Jaynes–Cummings–Hubbard model on the zigzag chain at filling 1

Each site of the infinite zigzag chain (short bonds join i to i + 1, and long bonds i to i + 2) holds any number of photons a, and one two-level atom with lowering operator σ, so that n = a†a + σ†σ counts excitations. A site has 2 short bonds and 2 long bonds.
H = −Σ_short K_ij − 0.1 Σ_long K_ij + Σ u_i, with K_ij = a_i†a_j + h.c. and u = −10σ†σ − 20(a†σ + σ†a).
Bound e, the lowest energy per site at mean density ⟨n⟩ = 1.

Bounds and percentage ranges are rounded outwards (lower ends down, upper ends up), and the tail's coefficients down. Gaps and other percentages come from the printed numbers.

Anderson's bound writes H as a sum of overlapping cluster Hamiltonians h, each at least its lowest level. A chemical potential handles the density: replacing u by v = u + 11.1n shifts e by 11.1. Each h conserves N = Σ n, so small N can be diagonalized (levels at or near the minimum are rounded down, to certified floors). For the tail of large N, h is bounded by a sum of one-site floors, since ±K_ij ≤ n_i + n_j, and a tangent to the lower polariton, −5 − √(25 + 400n), gives u ≥ −5041/244 − (400/61)n.
A short bond has h = −K₁₂ + (5/11)(v₁ + v₂). On |σ, σ⟩, |a, σ⟩, |a, a⟩, |aσ, 0⟩, |a², 0⟩ (symmetrized) it is [1, −(100/11)√2, 0, 0, 0; −(100/11)√2, 61/11, −(100/11)√2, −1, 0; 0, −(100/11)√2, 111/11, 0, −2; 0, −1, 0, 61/11, −(100/11)√2; 0, 0, −2, −(100/11)√2, 111/11]. For N = 0…5 the lowest levels are 0, −6.98941, −13.324292, −13.28731, −12.70056, −11.71067. For whole n the floor is 1.0648n − 9.3909 ≥ n − 9.3909 on each end, so h ≥ N − 18.7818, which is at least −12.7818 from N = 6 on.
A long bond has 0.1 times the h of a short bond.
So e ≥ −11.1 − 13.324292 − 1.33243 ≥ −25.75673.

Trial states bound e from above. The best Gutzwiller product of one-site states that was found has n = 1. On-site energy −25.615528 and hopping 0 give e ≤ −25.61552. Products of clusters of 2 sites, holding 1/2 of the short bonds, give −25.64487. A pair gas starts from n = 1 everywhere, each site in its lowest state, with energy −25.61553. Exciting a bond to the normalized first-order correction to its two sites costs Δ = 17.568, with matrix element τ = 1.0163 and 0.10163 on short and long bonds. Let ψ be the square root of a distribution that excites disjoint bonds with weight y² each, y = 0.057 and 0.0057. As ψ ≥ 0 and no off-diagonal element of H is positive, other hops can be dropped, and a bond that is excited with probability w adds at most w(Δ − 2τ/y). The monomer–dimer recursion gives w ≥ 0.0032172 and 0.000032069. With 1 and 1 bonds per site that adds at most −0.05878, so e ≤ −25.67431. Matrix-product states of bond dimension 2, 4, 8 and 12 give −25.64665, −25.67711, −25.67711 and −25.67711.

In the table, a cluster's bonds first have equal weights within a class, each with its share of its ends. Then each u, n and bond gets its own weight. The chemical potential is optimized for every entry. Sectors up to the listed N are certified one by one, on symmetric states, which hold the lowest level by Perron–Frobenius. A star is all the bonds at one site. A star's rim is the bonds among its tips. An asterisk means that the tail's floor is reached, so a higher N could do better. Gaps from the reweighted bounds to −25.67711 are relative to T = 0.126, the size of the hopping energy in the matrix-product state.
clusters | sites | N ≤ | states in the largest sector | e ≥ (equal) | e ≥ (reweighted) | gap | seconds
bonds | 2, 2 | 18 | 37 | −25.75673 | −25.75673 | 63% | 0.1
pairs of adjacent bonds of one class | 3, 3 | 15 | 466 | −25.71144 | −25.69616* | 15% | 1
triangles | 3 | 10 | 211 | −25.70438 | −25.69524 | 14% | 0.2
two triangles on one bond | 4 | 19 | 9196 | −25.69343 | −25.68226* | 4.1% | 4
stars | 5 | 23 | 102460 | −29.42998* | −25.68738* | 8.2% | 170
stars with their rims | 5 | 19 | 88266 | −25.68910 | −25.68054* | 2.7% | 90

For the stars with their rims, leaving the weights of n, of u or of the bonds unoptimized gives −25.68530, −25.68702 or −25.68364. With all weights free, also making equivalent sites agree on every P(n) up to n = 4 gives −25.67789. Thus −25.67789 ≤ e ≤ −25.67711, and the Gutzwiller bound is too high by 48% to 50% of T.

With the hopping scaled by s, using reweighted triangles (the Gutzwiller bound stays at −25.61552):
s | e ≥
1/4 | −25.62015
1/2 | −25.63442
3/4 | −25.65915
5/4 | −25.74356
3/2 | −25.80495
2 | −25.96999
As e is concave in s, the true hopping energy at s = 1 is at least (−25.80495 + 25.67711)/0.5 = −0.25568 and at most (−25.67711 + 25.63442)/0.5 = −0.08538.